Tsirelson's bound for a Bell operator with 5 + 4 observables

Hermitian operators Aᵢ on one system and Bⱼ on another all square to 1. Let E₀ be the least mean of H over all such operators and all states. Does the bound for numbers ±1 still hold?
  (a) H = A₁(B₁ + 2B₂ + B₃ + 2B₄) + A₂(3B₁ + B₂ − 3B₄) + A₃(B₁ − B₃ + B₄) + A₄(2B₂ − 3B₃) + A₅(B₂ + 2B₃ − 3B₄)
  (b) H = A₁(2B₁ + 2B₂ + B₃ + 2B₄) + A₂(2B₁ + B₂ + 2B₄) + A₃(B₁ + 2B₃ + B₄) + A₄(B₂ − 2B₃) + A₅(B₂ − B₃ + B₄)
  (c) H = A₁(B₁ + B₂ + 2B₃ + B₄) + A₂(2B₁ − B₂ + 2B₄) + A₃(B₁ − B₃ − B₄) + A₄(2B₂ + B₃) + A₅(2B₂ + B₃ − B₄)

Bounds are rounded outwards (lower ones down, upper ones up). Percentages come from the rounded numbers as printed.

(a) Write H = Σ AᵢCᵢ. With numbers ±1, the best A's give −Σ|Cᵢ|, and B₁ = 1 loses nothing. The signs of the B's give Σ|Cᵢ| = 9 for ++++, 17 for +++−, 17 for ++−+, 15 for ++−−, 11 for +−++, 17 for +−+−, 11 for +−−+, 11 for +−−−. So classically H ≥ −17.

For operators, with braces for anticommutators,
  C₁² = 10 + 2{B₁, B₂} + {B₁, B₃} + 2{B₁, B₄} + 2{B₂, B₃} + 4{B₂, B₄} + 2{B₃, B₄}
  C₂² = 19 + 3{B₁, B₂} − 9{B₁, B₄} − 3{B₂, B₄}
  C₃² = 3 − {B₁, B₃} + {B₁, B₄} − {B₃, B₄}
  C₄² = 13 − 6{B₂, B₃}
  C₅² = 14 + 2{B₂, B₃} − 3{B₂, B₄} − 6{B₃, B₄}
Weights are chosen roughly in proportion to 1/√⟨Cᵢ²⟩ at a numerical minimum of ⟨H⟩. The anticommutators cancel or fit into squares: W = 2C₁² + C₂² + 2C₃² + C₄² + C₅² = 72 + 7{B₁, B₂} − 3{B₁, B₄} + 2{B₂, B₄} − 4{B₃, B₄} = 96 − [4(B₃ + B₄)² + (3B₁ − 2B₂ + B₄)² + (B₁ − B₂)²] ≤ 96. As ⟨AᵢCᵢ⟩² ≤ ⟨Cᵢ²⟩, Cauchy–Schwarz gives ⟨H⟩² ≤ (1/2 + 1 + 1/2 + 1 + 1)·96 = 384, and E₀ ≥ −8√6 ≥ −19.5960.

In a singlet, spin components along unit vectors a and b have the mean product −a·b, so an Aᵢ along Cᵢ gives minus its length. With Pauli matrices Z and X, take B₁ = Z, B₂ = (12/13)Z + (5/13)X, B₃ = −X, B₄ = −(5/13)Z + (12/13)X. Then
  C₁ = (27/13)Z + (21/13)X, of length 3√130/13
  C₂ = (66/13)Z − (31/13)X, of length √5317/13
  C₃ = (8/13)Z + (25/13)X, of length √689/13
  C₄ = (24/13)Z + (49/13)X, of length √2977/13
  C₅ = (27/13)Z − (57/13)X, of length 3√442/13
and ⟨H⟩ ≤ −19.3080, which breaks the classical bound.

Hence −19.5960 ≤ E₀ ≤ −19.3080, a gap of 12% of the trial state's violation of the classical bound (19.308 − 17 = 2.308).

(b) The signs of the B's give Σ|Cᵢ| = 18 for ++++, 8 for +++−, 16 for ++−+, 8 for ++−−, 14 for +−++, 10 for +−+−, 6 for +−−+, 8 for +−−−. So classically H ≥ −18.

For operators,
  C₁² = 13 + 4{B₁, B₂} + 2{B₁, B₃} + 4{B₁, B₄} + 2{B₂, B₃} + 4{B₂, B₄} + 2{B₃, B₄}
  C₂² = 9 + 2{B₁, B₂} + 4{B₁, B₄} + 2{B₂, B₄}
  C₃² = 6 + 2{B₁, B₃} + {B₁, B₄} + 2{B₃, B₄}
  C₄² = 5 − 2{B₂, B₃}
  C₅² = 3 − {B₂, B₃} + {B₂, B₄} − {B₃, B₄}
Then W = C₁² + C₂² + 2C₃² + 3C₄² + 3C₅² = 58 + 6{B₁, B₂} + 6{B₁, B₃} + 10{B₁, B₄} − 7{B₂, B₃} + 9{B₂, B₄} + 3{B₃, B₄} = 114 − [(1/5)(−6B₁ + 7B₂ + 5B₃ − 3B₄)² + (1/55)(12B₁ + 11B₂ − 24B₄)² + (1/935)(−92B₁ + 85B₄)² + (11/85)B₁²] ≤ 114. So ⟨H⟩² ≤ (1 + 1 + 1/2 + 1/3 + 1/3)·114 = 361, and E₀ ≥ −19.

Take B₁ = Z, B₂ = (4/5)Z + (3/5)X, B₃ = (3/5)Z − (4/5)X, B₄ = Z. Then
  C₁ = (31/5)Z + (2/5)X, of length √965/5
  C₂ = (24/5)Z + (3/5)X, of length 3√65/5
  C₃ = (16/5)Z − (8/5)X, of length 8√5/5
  C₄ = −(2/5)Z + (11/5)X, of length √5
  C₅ = (6/5)Z + (7/5)X, of length √85/5
and ⟨H⟩ ≤ −18.7079, which breaks the classical bound.

Hence −19 ≤ E₀ ≤ −18.7079, a gap of 41% of the trial state's violation of the classical bound (18.7079 − 18 = 0.7079).

(c) The signs of the B's give Σ|Cᵢ| = 14 for ++++, 12 for +++−, 6 for ++−+, 8 for ++−−, 12 for +−++, 4 for +−+−, 14 for +−−+, 12 for +−−−. So classically H ≥ −14.

For operators,
  C₁² = 7 + {B₁, B₂} + 2{B₁, B₃} + {B₁, B₄} + 2{B₂, B₃} + {B₂, B₄} + 2{B₃, B₄}
  C₂² = 9 − 2{B₁, B₂} + 4{B₁, B₄} − 2{B₂, B₄}
  C₃² = 3 − {B₁, B₃} − {B₁, B₄} + {B₃, B₄}
  C₄² = 5 + 2{B₂, B₃}
  C₅² = 6 + 2{B₂, B₃} − 2{B₂, B₄} − {B₃, B₄}
Then W = 3C₁² + 2C₂² + 6C₃² + 3C₄² + 3C₅² = 90 − {B₁, B₂} + 5{B₁, B₄} + 18{B₂, B₃} − 7{B₂, B₄} + 9{B₃, B₄} = 142 − [(1/5)(5B₁ + B₂ − 5B₄)² + (1/4)(8B₂ − 9B₃ + 4B₄)² + (4/5)B₂² + (3/4)B₃²] ≤ 142. So ⟨H⟩² ≤ (1/3 + 1/2 + 1/6 + 1/3 + 1/3)·142 = 710/3, and E₀ ≥ −15.3840.

Take B₁ = Z, B₂ = −(3/5)Z − (4/5)X, B₃ = −X, B₄ = (12/13)Z − (5/13)X. Then
  C₁ = (86/65)Z − (207/65)X, of length √50245/65
  C₂ = (289/65)Z + (2/65)X, of length √3341/13
  C₃ = (1/13)Z + (18/13)X, of length 5√13/13
  C₄ = −(6/5)Z − (13/5)X, of length √205/5
  C₅ = −(138/65)Z − (144/65)X, of length 6√1105/65
and ⟨H⟩ ≤ −15.2135, which breaks the classical bound.

Hence −15.3840 ≤ E₀ ≤ −15.2135, a gap of 14% of the trial state's violation of the classical bound (15.2135 − 14 = 1.2135).